Raising a lower bound with T1 and T2 operators, a few at a time: one C–H σ bond and one C–N σ bond of diazomethane with its C–H5 bond stretched to 2.30 Å

Diazomethane (CH₂N₂, SMILES C=[N+]=[N-], with its heavy atoms numbered from the left), with its C–H5 bond stretched from 1.07 to 2.30 Å. Bond lengths in Å: C–N2 1.25. We keep 4 electrons in 4 atom-centred combinations of RHF/cc-pVDZ orbitals, and freeze the other 18. They are 1 = sp(C→N2), 2 = sp(N2→C), 3 = sp(C→H5), 4 = s(H5).

Let a_p and b_p remove an up and a down electron from orbital p, and E_pq = a_p†a_q + b_p†b_q. Then H = Σ h_pq E_pq + ½ Σ (pq|rs) (E_pq E_rs − δ_qr E_ps) is defined by these rounded integrals, with h_pq = h_qp and (pq|rs) = (qp|rs) = (rs|pq). Any others are set to zero. That can drop small repulsion integrals, apart from their mean field, which we add to h. With that and the rounding, this H is only a model of the active space. Energies are in millihartree.
h11 = −1691, h22 = −2068, h33 = −1627, h44 = −1142, h12 = −721, h13 = −106, h14 = 4, h23 = 16, h24 = −1, h34 = −44
(11|11) = 810, (11|22) = 596, (11|33) = 574, (11|44) = 229, (22|22) = 1031, (22|33) = 406, (22|44) = 204, (33|33) = 620, (33|44) = 280, (44|44) = 596
(12|12) = 17, (13|13) = 53, (23|23) = 6, (24|24) = 3, (34|34) = 8
(11|12) = 25, (11|13) = 12, (11|14) = 2, (11|23) = −6, (11|24) = −2, (11|34) = −30, (22|12) = 11, (22|13) = 12, (22|14) = 3, (22|23) = −44, (22|24) = −4, (22|34) = −19, (33|12) = −5, (33|13) = 27, (33|14) = −2, (33|23) = 12, (33|34) = −21, (44|12) = −3, (44|13) = 8, (44|14) = −3, (44|23) = 5, (44|24) = 3, (44|34) = −16
(12|13) = 3, (12|23) = −3, (13|14) = −5, (13|23) = −4, (13|24) = 3

E₀ is the lowest energy of this finite-basis H for 4 electrons with total spin 0. ⟨H⟩ is linear in the moments γ_pq = ⟨E_pq⟩ and Γ(pq|rs) = ⟨E_pq E_rs⟩ − δ_qr γ_ps, the spin-free one- and two-electron reduced density matrices (RDMs). As H is real, we can take the state to be real, with γ_pq = γ_qp and Γ(pq|rs) = Γ(rs|pq) = Γ(qp|sr). Minimizing ⟨H⟩ over all values of the moments that meet a chosen set of necessary conditions is a semidefinite program, and gives a lower bound (the variational 2-RDM method, or bootstrap).

Our operators are the excitations E_pq, the triplet excitations M_pq = √6 b_p†a_q, the singlet pairs S_pq = b_q a_p + b_p a_q, the triplet pairs T_pq = √6 a_q a_p, the hole pairs S† and T†, and c_p = √2 a_p and c†. The square roots only clear fractions. Averaging a state over all directions of its spin leaves γ and Γ unchanged, so we always do so, for trial states too. Then γ and Γ determine the averages of our operators' products, through ⟨a_p†a_q⟩ = γ_pq/2, ⟨a_p†b_r†b_s a_q⟩ = [2Γ(pq|rs) + Γ(ps|rq)]/6 and ⟨a_p†a_r†a_s a_q⟩ = [Γ(pq|rs) − Γ(ps|rq)]/6, and the same with a and b exchanged.

The N-representability conditions that we impose are:
- Sum rules, two for the number of electrons and one for the total spin: Σ γ_pp = 4, Σ_r Γ(pq|rr) = 3γ_pq and Σ_r Γ(pr|rq) = 0.
- The square O†O has ⟨O†O⟩ ≥ 0 for every real combination O of the operators in a chosen basis, so that their moment matrix ⟨A†B⟩ is positive semidefinite. It has a block for each type of operator, and the constant 1 counts as type E. Complete blocks give the P (S, T), Q (S†, T†) and G (E, M) conditions.

For a cubic operator O, the three-body terms cancel in the anticommutator {O†, O} = O†O + OO†, which we take as its square. So ⟨{O†, O}⟩ ≥ 0 is one more condition on the same moments (Erdahl). Cubic operators in the basis get blocks of their own, with entries ⟨{A†, B}⟩. The blocks Ec and Ma hold the products E_pq c_r (spin 1/2) and M_pq a_r (spin 3/2), and if complete they give the T2 condition. Sc and Ta hold S_pq c_r (spin 1/2) and T_pq a_r (spin 3/2), and give T1. Not all are independent, as S_pq c_r + S_qr c_p + S_rp c_q = 0.

This H is small enough to diagonalize, so we do that first. To make a trial state, we take the main kets of the exact lowest state, and optimize and round their amplitudes. This trial state, which we don't normalize, gives an upper bound. In its kets, pq creates the singlet pair a_p†b_q† + a_q†b_p†, and pp creates a_p†b_p†.
ψ = 500|22 34⟩ + 428|12 34⟩ + 285|11 34⟩ + 254|22 33⟩ + 241|22 44⟩ + 220|12 44⟩ + 204|12 33⟩ + 160|11 44⟩ + 131|11 33⟩ − 28|24 33⟩ − 23|11 24⟩ + 22|14 22⟩ + 19|23 44⟩ − 13|14 33⟩ + 10|13 24⟩ + 10|13 44⟩ − 6|11 23⟩ − 4|11 22⟩ + 4|13 22⟩ − 4|33 44⟩
Its energy is U ≈ −5679.355, and its correlation energy, counted from the determinant of its most occupied natural orbitals, is 64. The orbitals hold 0.76, 1.24, 0.99 and 1.01 electrons. By the gap we mean U minus the lower bound, and by a gain or loss a rise or fall of the lower bound. We also use E₀ to judge our progress and decide when to stop.

We start with every linear and quadratic operator in the basis. The bound is then −5680.017.

At each step we look for single operators or small groups that would rule out the current minimizer, and shortlist them, mainly by cheap estimates that use ψ. We try each candidate by solving again, and keep the one that raises the bound most per operator. Those that we show or work through are picked afterwards: the winner, and a sample that favours large gains and violations. Choices are made before rounding, and ties or very near ties are broken arbitrarily. Gains, losses and computed bounds follow from the rounded gaps, so a very small gain or loss shows as zero. Moments, matrix entries, weights and other diagnostics are each rounded from unrounded values, so they can disagree in the last digits, or show as zero when small. Numbers are computed in floating point unless they are called proved. Proved bounds are rounded outwards, and the windows between them come from the printed numbers, as do percentages. By the minimizer we mean the optimal moments, taken near their analytic centre if they aren't unique.

The dual solution is a certificate: it writes ⟨H⟩ as the bound plus nonnegative terms, such as weighted squares. A term's slack is its value in ψ, so the slacks add up to the gap and show where the bound, or ψ, falls short. In a tight certificate, an operator's square can therefore have a large weight only if the operator nearly annihilates ψ. A certificate's split into squares isn't unique, so squares that we quote in different places can come from different splits. If a square averages to −v at the minimizer, forcing it up to zero should raise the bound by about kv²/2, where k is its stiffness. A new operator often gains more than that, since it allows other squares too. One extra solve gives the stiffness of every square: 1/k = gᵀ(∇²Φ)⁻¹g, where g is the gradient of that average with respect to the independent moments, and Φ = −μ Σ log det is the interior-point solver's barrier, summed over the blocks and scalar inequalities, at the central path's point with μ = gap/200.

Step 1. The gap is 0.662. We try 23 candidates, and show 10.
Slack in each block or other part of the certificate, leaving out any that rounds to zero: E 0.27, M 0.30, S 0.05, S† 0.04.
Terms with most slack, taking at most one from each block: the square of M33 + 0.93 M44 + 0.77 M22 − 0.52 M21 + … with weight 228 has 0.22; the square of E11 + 0.64 E22 − 0.26 E33 − 1.4 + … with weight 314 has 0.18.
add | lowest eigenvector of the enlarged matrix | eigenvalue −v | eigenvector's square in ψ | k | kv²/2 | gain
E13c4, E23c4, E24c4 | 0.9 E24c4 + 0.5 E13c4 + 0.1 E23c4 | −0.00090 | 0.0017 | 63000 | 0.026 | 0.021
M11a2, M22a3, M32a3 | M11a2 − 0.04 M22a3 + 0.022 M32a3 | −0.0012 | 0.00093 | 190000 | 0.14 | 0.128
M11a4, M12a3, M21a3, M22a3, M33a4 | 0.8 M33a4 + 0.4 M12a3 + 0.4 M21a3 + 0.2 M22a3 + … | −0.0038 | 0.00085 | 30000 | 0.22 | 0.259
M11a4, M12a3, M33a4 | M33a4 − 0.06 M11a4 + 0.04 M12a3 | −0.00090 | 0.0025 | 35000 | 0.014 | 0.016
S11c4, S22c1, S24c3, S44c1, S44c2 | 0.7 S24c3 + 0.6 S44c1 − 0.3 S22c1 + 0.2 S44c2 + … | −0.0052 | 0.0016 | 20000 | 0.27 | 0.198
S11c4, S24c3, S44c1, S44c2 | 0.7 S24c3 + 0.7 S44c1 + 0.2 S44c2 + 0.03 S11c4 | −0.0046 | 0.0017 | 12000 | 0.13 | 0.113
S13c4, S14c2, S22c3, S24c1, S44c3 | 0.7 S24c1 − 0.6 S14c2 − 0.5 S44c3 − 0.1 S13c4 + … | −0.0043 | 0.0022 | 30000 | 0.28 | 0.197
S13c4, S14c3, S24c1 | 0.7 S13c4 − 0.7 S14c3 + 0.09 S24c1 | −0.0016 | 0.0014 | 93000 | 0.12 | 0.120
S13c4, S33c1, S33c2 | 0.7 S13c4 + 0.7 S33c2 − 0.2 S33c1 | −0.0033 | 0.0036 | 11000 | 0.060 | 0.046
S24c3, S44c1, S44c2 | 0.7 S24c3 + 0.7 S44c1 + 0.2 S44c2 | −0.0033 | 0.0034 | 12000 | 0.065 | 0.049
We keep M11a4, M12a3, M21a3, M22a3 and M33a4.

Step 2. The gap is 0.403. We try 26 candidates, and show 10.
Terms with most slack: the square of M33 + 0.92 M44 + 0.71 M22 − 0.57 M21 + … with weight 104 has 0.09; the square of E11 + 0.54 E21 − 0.34 E12 − 1.24 + … with weight 445 has 0.06; the square of M33a4 + 0.46 M12a3 + 0.42 M21a3 + 0.22 M22a3 + … with weight 96 has 0.05.
(a) The minimizer has Γ(13|33) = 0.0188 (0.0200 in ψ; coefficient 54 in ⟨H⟩, counting every term with this moment). For A = M33a4, B = M31a4, C = M31a3 and D = M11a4,
⟨{A†, A}⟩ = 3γ33 − 3Γ(33|33) − Γ(33|44) − 2Γ(34|43) = 0.00207
⟨{A†, B}⟩ = −3Γ(13|33) + Γ(13|44) − Γ(14|43) = 0.0173, ⟨{B†, B}⟩ = 3γ33 − 2Γ(11|33) + Γ(11|44) − Γ(13|31) − Γ(14|41) − 2Γ(33|44) − Γ(34|43) = 0.64
⟨{A†, C}⟩ = 2Γ(13|34) + Γ(14|33) = 0.0558, ⟨{B†, C}⟩ = Γ(11|34) − Γ(13|41) − 3Γ(33|34) = −0.26, ⟨{C†, C}⟩ = 3γ33 − Γ(11|33) − 2Γ(13|31) − 3Γ(33|33) = 2.42
⟨{A†, D}⟩ = −Γ(11|33) − 2Γ(13|31) = 0.030, ⟨{B†, D}⟩ = 3γ13 − 3Γ(11|13) − 2Γ(13|44) − Γ(14|43) = 0.00, ⟨{C†, D}⟩ = −2Γ(13|34) − Γ(14|33) = −0.06, ⟨{D†, D}⟩ = 3γ11 − 3Γ(11|11) − Γ(11|44) − 2Γ(14|41) = 1.53
So O = A − 0.04B − 0.03C − 0.02D has ⟨{O†, O}⟩ = −0.00074, against 0.00027 in ψ.
Adding M31a3 and M31a4 would give the enlarged matrix the lowest eigenvalue −0.0010, whose eigenvector's square has stiffness 200000, which suggests a gain of 0.10. They gain 0.153, and separately they gain 0.002 and 0.026.
(b) The minimizer has Γ(13|33) = 0.0188 (0.0200 in ψ; coefficient 54 in ⟨H⟩). For A = M33a4, B = M31a4 and C = M41a4,
⟨{A†, A}⟩ = 3γ33 − 3Γ(33|33) − Γ(33|44) − 2Γ(34|43) = 0.00207
⟨{A†, B}⟩ = −3Γ(13|33) + Γ(13|44) − Γ(14|43) = 0.0173, ⟨{B†, B}⟩ = 3γ33 − 2Γ(11|33) + Γ(11|44) − Γ(13|31) − Γ(14|41) − 2Γ(33|44) − Γ(34|43) = 0.640
⟨{A†, C}⟩ = −2Γ(13|34) − Γ(14|33) = −0.0558, ⟨{B†, C}⟩ = 3γ34 − 2Γ(11|34) − Γ(13|41) − 3Γ(34|44) = 0.255, ⟨{C†, C}⟩ = 3γ44 − Γ(11|44) − 2Γ(14|41) − 3Γ(44|44) = 2.36
So O = A − 0.04B + 0.03C has ⟨{O†, O}⟩ = −0.00013, against 0.00081 in ψ.
Adding M31a4 and M41a4 would give eigenvalue −0.0010 and stiffness 200000, so we expect 0.10. They gain 0.151, and separately they gain 0.026 and 0.002.
Gains from other candidates: M31a3 → 0.002; M31a3 and M32a3 → 0.133; M31a3 and M41a3 → 0.136; M32a3 → 0.028; M32a4 → 0.013; M41a3 → 0.019; M41a3 and M41a4 → 0.135; M42a4 → 0.028.
We keep M31a3 and M31a4.

Step 3. The gap is 0.250. We try 23 candidates, and show 9.
(a) For A = M31a2, B = M31a3 and C = M11a4,
⟨{A†, A}⟩ = 3γ33 + Γ(11|22) − 2Γ(11|33) − Γ(12|21) − Γ(13|31) − 2Γ(22|33) − Γ(23|32) = 0.00649
⟨{A†, B}⟩ = Γ(11|23) − Γ(12|31) − 3Γ(23|33) = −0.1241, ⟨{B†, B}⟩ = 3γ33 − Γ(11|33) − 2Γ(13|31) − 3Γ(33|33) = 2.42
⟨{A†, C}⟩ = −2Γ(13|24) − Γ(14|23) = −0.031, ⟨{B†, C}⟩ = −2Γ(13|34) − Γ(14|33) = −0.05, ⟨{C†, C}⟩ = 3γ11 − 3Γ(11|11) − Γ(11|44) − 2Γ(14|41) = 1.52
So O = A + 0.05B + 0.02C has ⟨{O†, O}⟩ = −0.00060, against 0.00078 in ψ.
Adding M31a2 would give eigenvalue −0.0016 and stiffness 30000, so we expect 0.038. It gains 0.072.
(b) For A = M43a4, B = M31a4 and C = M22a3,
⟨{A†, A}⟩ = 3γ44 − Γ(33|44) − 2Γ(34|43) − 3Γ(44|44) = 0.00659
⟨{A†, B}⟩ = −3Γ(13|43) = −0.0640, ⟨{B†, B}⟩ = 3γ33 − 2Γ(11|33) + Γ(11|44) − Γ(13|31) − Γ(14|41) − 2Γ(33|44) − Γ(34|43) = 0.633
⟨{A†, C}⟩ = Γ(22|44) + 2Γ(24|42) = −0.0261, ⟨{B†, C}⟩ = 0, ⟨{C†, C}⟩ = 3γ22 − 3Γ(22|22) − Γ(22|33) − 2Γ(23|32) = 1.53
So O = A + 0.1B + 0.02C has ⟨{O†, O}⟩ = −0.00031, against 0.00059 in ψ.
Adding M43a4 would give eigenvalue −0.0011 and stiffness 24000, so we expect 0.015. It gains 0.016.
Gains from other candidates: M11a2 → 0.005; M11a3 → 0.016; M21a2 → 0.021; M32a3, M41a2 and M43a4 → 0.063; M41a4 → 0.021; S22c1, S33c4 and S34c2 → 0.038; S22c1, S33c4 and S44c1 → 0.039.
We keep M31a2, which takes two electrons from sp(C→N2) and sp(N2→C) and puts one into sp(C→H5).

Step 4. The gap is 0.178. We try 22 candidates, and show 9.
Slack by part: E 0.100, M 0.010, S 0.010, S† 0.015, T 0.015, T† 0.015, Ma 0.013.
Terms with most slack: the square of E33 − 0.25 E22 + 0.25 E43 − 0.63 + … with weight 304 has 0.063; the square of T12 + 0.91 T34 − 0.12 T14 + 0.11 T23 + … with weight 37 has 0.015; the square of T34† + 0.91 T12† − 0.12 T23† + 0.11 T14† + … with weight 37 has 0.015.
The minimizer has Γ(22|23) = 0.0106 (0.0094 in ψ; coefficient −88 in ⟨H⟩). For A = M21a2, B = M31a2, C = M31a3 and D = M21a3,
⟨{A†, A}⟩ = 3γ22 − Γ(11|22) − 2Γ(12|21) − 3Γ(22|22) = 0.00706
⟨{A†, B}⟩ = 3γ23 − 2Γ(11|23) − Γ(12|31) − 3Γ(22|23) = 0.00079, ⟨{B†, B}⟩ = 3γ33 + Γ(11|22) − 2Γ(11|33) − Γ(12|21) − Γ(13|31) − 2Γ(22|33) − Γ(23|32) = 0.00678
⟨{A†, C}⟩ = −Γ(22|33) − 2Γ(23|32) = −0.0370, ⟨{B†, C}⟩ = Γ(11|23) − Γ(12|31) − 3Γ(23|33) = −0.1242, ⟨{C†, C}⟩ = 3γ33 − Γ(11|33) − 2Γ(13|31) − 3Γ(33|33) = 2.429
⟨{A†, D}⟩ = Γ(11|23) − Γ(12|31) − 3Γ(22|23) = −0.0918, ⟨{B†, D}⟩ = −3Γ(23|23) = 0.0081, ⟨{C†, D}⟩ = 3γ23 − 2Γ(11|23) − Γ(12|31) − 3Γ(23|33) = −0.032, ⟨{D†, D}⟩ = 3γ22 − 2Γ(11|22) + Γ(11|33) − Γ(12|21) − Γ(13|31) − 2Γ(22|33) − Γ(23|32) = 1.41
So O = A + B + 0.07C + 0.06D has ⟨{O†, O}⟩ = −0.00048, against 0.00061 in ψ.
Adding M21a2 would give eigenvalue −0.00055 and stiffness 57000, so we expect 0.009. It gains 0.013.
Gains from other candidates: M11a3, M41a3 and M43a4 → 0.011; M13a4, M41a3 and M43a4 → 0.015; M23a4 → 0.008; M32a3 → 0.000; M32a4 → 0.026; M41a3 → 0.003; M42a3 → 0.012; M43a4 → 0.001.
We keep M32a4, which takes two electrons from sp(N2→C) and s(H5) and puts one into sp(C→H5). To see why M31a2 and M32a4 go together, note that M31a2|14 22⟩ = −M32a4|22 44⟩. These kets have amplitudes 22 and 241 in ψ, so they cancel in M31a2 + 0.091 M32a4. Its square averages to 0.00056 in ψ, against 0.0069 for M31a2 alone. The new certificate has M32a4 in the square of M31a2 + 0.41 M33a4 + 0.16 M32a4 − 0.04 M31a4 + …, with weight 85, and its cross terms with M32a4 supply −1.0 of the coefficient −6 of Γ(12|44) in ⟨H⟩.

Step 5. The gap is 0.152. We try 22 candidates.
As a check, we then solve for each operator not yet in block Ma, with these gains: M11a2 → 0.000; M11a3 → 0.000; M12a4 → 0.002; M13a4 → 0.001; M21a2 → 0.006; M21a4 → 0.001; M22a4 → 0.000; M23a4 → 0.004; M32a3 → 0.000; M41a2 → 0.002; M41a3 → 0.001; M41a4 → 0.006; M42a3 → 0.020; M42a4 → 0.000; M43a4 → 0.000.
The best of these is also the best of our candidates. We keep M42a3, which takes two electrons from sp(N2→C) and sp(C→H5) and puts one into s(H5). Note that M32a4|22 44⟩ = −M42a3|22 33⟩. These kets have amplitudes 241 and 254 in ψ, so they cancel in M32a4 + 0.95 M42a3. Its square averages to 0.0066 in ψ, against 0.58 for M32a4 alone. The new certificate has M42a3 in the square of M42a3 + 0.65 M32a4 + 0.23 M31a3 + 0.2 M31a2 + …, with weight 21.

Step 6. The gap is 0.132. We try 20 candidates, and show 7.
Slack by part: E 0.079, M 0.009, S 0.006, S† 0.010, T 0.006, T† 0.006, Ma 0.016.
Terms with most slack: the square of E33 − 0.56 E22 + 0.28 E21 − 0.36 + … with weight 188 has 0.054.
The minimizer has Γ(22|23) = 0.0105 (0.0094 in ψ; coefficient −88 in ⟨H⟩). For A = M31a2, B = M21a2, C = M42a3 and D = M21a3,
⟨{A†, A}⟩ = 3γ33 + Γ(11|22) − 2Γ(11|33) − Γ(12|21) − Γ(13|31) − 2Γ(22|33) − Γ(23|32) = 0.006924
⟨{A†, B}⟩ = 3γ23 − 2Γ(11|23) − Γ(12|31) − 3Γ(22|23) = 0.000732, ⟨{B†, B}⟩ = 3γ22 − Γ(11|22) − 2Γ(12|21) − 3Γ(22|22) = 0.00702
⟨{A†, C}⟩ = 3Γ(13|43) = 0.06443, ⟨{B†, C}⟩ = Γ(12|43) + 2Γ(13|42) = 0.01403, ⟨{C†, C}⟩ = 3γ44 + Γ(22|33) − 2Γ(22|44) − Γ(23|32) − Γ(24|42) − 2Γ(33|44) − Γ(34|43) = 0.6265
⟨{A†, D}⟩ = −3Γ(23|23) = 0.00844, ⟨{B†, D}⟩ = Γ(11|23) − Γ(12|31) − 3Γ(22|23) = −0.09212, ⟨{C†, D}⟩ = −3Γ(12|42) = 0.0443, ⟨{D†, D}⟩ = 3γ22 − 2Γ(11|22) + Γ(11|33) − Γ(12|21) − Γ(13|31) − 2Γ(22|33) − Γ(23|32) = 1.411
So O = A + 0.75B − 0.12C + 0.047D has ⟨{O†, O}⟩ = −0.000080, against 0.00022 in ψ.
Adding M21a2 would give eigenvalue −0.00033 and stiffness 83000, so we expect 0.005. It gains 0.006.
Other candidates:
add | eigenvector | −v | in ψ | k | kv²/2 | gain
M11a3 | 0.6 M42a3 + 0.4 M32a4 − 0.4 M11a3 − 0.3 M33a4 + … | −0.00015 | 0.000035 | 48000 | 0.001 | 0.001
M12a4, M42a4 | 0.6 M42a3 + 0.6 M32a4 + 0.4 M31a4 + 0.2 M42a4 + … | −0.0012 | 0.00065 | 34000 | 0.024 | 0.042
M21a4 | 0.5 M42a3 + 0.5 M12a3 + 0.5 M21a3 − 0.03 M21a4 + … | −0.00027 | 0.000046 | 220000 | 0.008 | 0.007
M41a3 | 0.7 M42a3 − 0.4 M41a3 − 0.3 M31a4 + 0.3 M32a4 + … | −0.0011 | 0.00053 | 57000 | 0.034 | 0.045
M41a4 | 0.6 M31a2 − 0.6 M41a4 − 0.5 M31a3 − 0.2 M12a3 + … | −0.00024 | 0.000042 | 150000 | 0.004 | 0.006
M43a4 | 0.6 M42a3 + 0.4 M32a4 − 0.4 M43a4 − 0.3 M33a4 + … | −0.00015 | 0.000027 | 38000 | <0.001 | 0.001
We keep M41a3, which takes two electrons from sp(C→N2) and sp(C→H5) and puts one into s(H5). Note that (M41a3)†|22 44⟩ = −(M31a4)†|22 33⟩. These kets have amplitudes 241 and 254 in ψ, so they cancel in the adjoint of M41a3 + 0.95 M31a4. Its square averages to 0.0095 in ψ, against 0.57 for M41a3 alone. The new certificate has M41a3 in the square of M42a3 + 0.61 M32a4 − 0.33 M41a3 + 0.24 M31a3 − 0.24 M31a4 + …, with weight 44, and its cross terms with M41a3 supply −21 of the coefficient −88 of γ34 in ⟨H⟩.

Step 7. The gap is 0.087. We try 20 candidates, and show 7.
Slack by part: E 0.032, M 0.014, S 0.005, S† 0.007, T 0.007, T† 0.007, Ma 0.015.
add | eigenvector | −v | in ψ | k | kv²/2 | gain
M12a4 | 0.5 M12a3 + 0.5 M21a3 + 0.5 M31a2 + 0.024 M12a4 + … | −0.000063 | 0.000071 | 160000 | <0.001 | 0.001
M21a2 | 0.8 M21a2 + 0.5 M31a2 − 0.2 M12a3 + 0.2 M42a3 + … | −0.00035 | 0.00010 | 85000 | 0.005 | 0.006
M21a4 | 0.5 M12a3 + 0.5 M21a3 + 0.4 M31a2 − 0.025 M21a4 + … | −0.000068 | 0.000068 | 150000 | <0.001 | 0.001
M23a4 | 0.8 M23a4 + 0.4 M12a3 + 0.4 M21a3 + 0.2 M22a3 + … | −0.00045 | 0.000019 | 140000 | 0.014 | 0.016
M32a3 | 0.7 M42a3 + 0.5 M32a4 + 0.4 M31a2 − 0.06 M32a3 + … | −0.000047 | 0.000088 | 340000 | <0.001 | 0.001
M41a2 | 0.7 M41a2 − 0.7 M31a2 − 0.2 M42a3 + 0.2 M12a3 + … | −0.00033 | 0.000036 | 55000 | 0.003 | 0.004
M43a4 | 0.7 M43a4 + 0.5 M33a4 − 0.3 M41a3 − 0.2 M31a4 + … | −0.00055 | 0.000031 | 50000 | 0.008 | 0.011
We keep M23a4, which takes two electrons from sp(C→H5) and s(H5) and puts one into sp(N2→C). The new certificate has M23a4 in the square of M23a4 − 0.31 M31a2 + 0.25 M12a3 + 0.24 M21a3 + …, with weight 65.

Step 8. The gap is 0.071. We try 18 candidates, and show 9.
Terms with most slack: the square of E21 + 0.96 E11 − 0.76 E22 − 0.58 E12 + … with weight 252 has 0.016; the square of M22 + 0.97 M44 + 0.76 M34 − 0.64 M43 + … with weight 12 has 0.010.
add | eigenvector | −v | in ψ | k | kv²/2 | gain
M11a3 | 0.6 M11a3 − 0.4 M12a3 − 0.4 M21a3 + 0.4 M22a3 + … | −0.00070 | 0.000008 | 61000 | 0.015 | 0.019
M12a4 | 0.8 M23a4 − 0.3 M31a2 − 0.3 M42a3 − 0.03 M12a4 + … | −0.00024 | 0.000039 | 310000 | 0.009 | 0.017
M13a4 | 0.6 M23a4 − 0.5 M42a3 − 0.3 M32a4 − 0.3 M13a4 + … | −0.00011 | 0.000017 | 290000 | 0.002 | 0.005
M21a2 | 0.7 M21a2 + 0.6 M23a4 + 0.2 M33a4 + 0.2 M31a2 + … | −0.00026 | 0.000036 | 460000 | 0.016 | 0.028
M21a4 | 0.8 M23a4 − 0.3 M31a2 − 0.3 M42a3 + 0.03 M21a4 + … | −0.00024 | 0.000040 | 330000 | 0.010 | 0.017
M41a4 | 0.6 M23a4 − 0.6 M41a4 − 0.5 M31a3 + 0.2 M42a3 + … | −0.00019 | 0.000029 | 710000 | 0.013 | 0.028
M42a4 | 0.9 M23a4 + 0.2 M31a4 + 0.2 M32a4 + 0.08 M42a4 + … | −0.00017 | 0.000035 | 380000 | 0.005 | 0.009
M43a4 | 0.8 M43a4 − 0.4 M12a3 − 0.4 M21a3 + 0.2 M33a4 + … | −0.00087 | 0.000006 | 45000 | 0.017 | 0.019
S13c4, S33c4, S44c3 | 0.9 S44c3 + 0.3 S33c4 + 0.05 S13c4 | −0.00010 | 0.00019 | 57000 | <0.001 | 0.001
We keep M21a2, which takes two electrons from sp(C→N2) and sp(N2→C) and puts one into sp(N2→C). Note that (M21a2)†|24 33⟩ = (M21a3)†|22 34⟩. These kets have amplitudes −28 and 500 in ψ, so they cancel in the adjoint of M21a2 + 0.056 M21a3. Its square averages to 0.0011 in ψ, against 0.0066 for M21a2 alone. The new certificate has M21a2 in the square of M23a4 + 0.86 M21a2 + 0.71 M31a2 + 0.11 M21a3 + …, with weight 105.

With 13 operators added, the bound is −5679.398 and the gap is 0.043. We stop here, because little is left to gain in this way.

To judge what completing one block would gain, we can add up kv²/2 over the negative eigenvectors that it would have at the last minimizer:
block | lowest eigenvalue | Σ kv²/2 | gain
Ec | −0.00090 | 0.10 | 0.040
Ma | −0.0011 | 0.049 | 0.029
Sc | −0.0014 | 0.053 | 0.029
Ta | 0 | 0 | 0.000
Completing every cubic block would leave a gap of 0.003.

The sum-of-squares certificate for the conditions that we chose, rounded to rational numbers and verified in exact arithmetic, proves E₀ ≥ −5679.399. These are some of its main squares:
weight | operator | slack
269 | E21 + 0.96 E11 − 0.75 E22 − 0.59 E12 + … | 0.013
122 | S12† + 0.72 S22† + 0.43 S11† + 0.1 S33† + … | 0.002
76 | S12 − 0.8 S11 − 0.39 S22 − 0.23 S33 + … | 0.001
61 | M22 − 0.74 M21 + 0.54 M33 + 0.46 M44 + … | 0.002
67 | M23a4 + 0.52 M21a2 + 0.16 M21a3 + 0.13 M12a3 + … | 0.001
41 | M42a3 + 0.66 M32a4 − 0.36 M41a3 + 0.28 M12a3 + … | 0.004
The operator M22 − 1.3 M21 takes an electron from the antibonding combination of sp(N2→C) and sp(C→N2), φ2 − 1.3φ1 (where φ_p is orbital p), which holds only 0.008 electrons. So its square averages to only 0.031 in ψ, against 1.6 for M22 alone.

With the trial state, we have proved −5679.399 ≤ E₀ ≤ −5679.355, a window of 0.044, or 0.069% of ψ's correlation energy. Our earlier diagonalization gave E₀ ≈ −5679.358, so the lower bound is off by 0.041 and the upper by 0.003.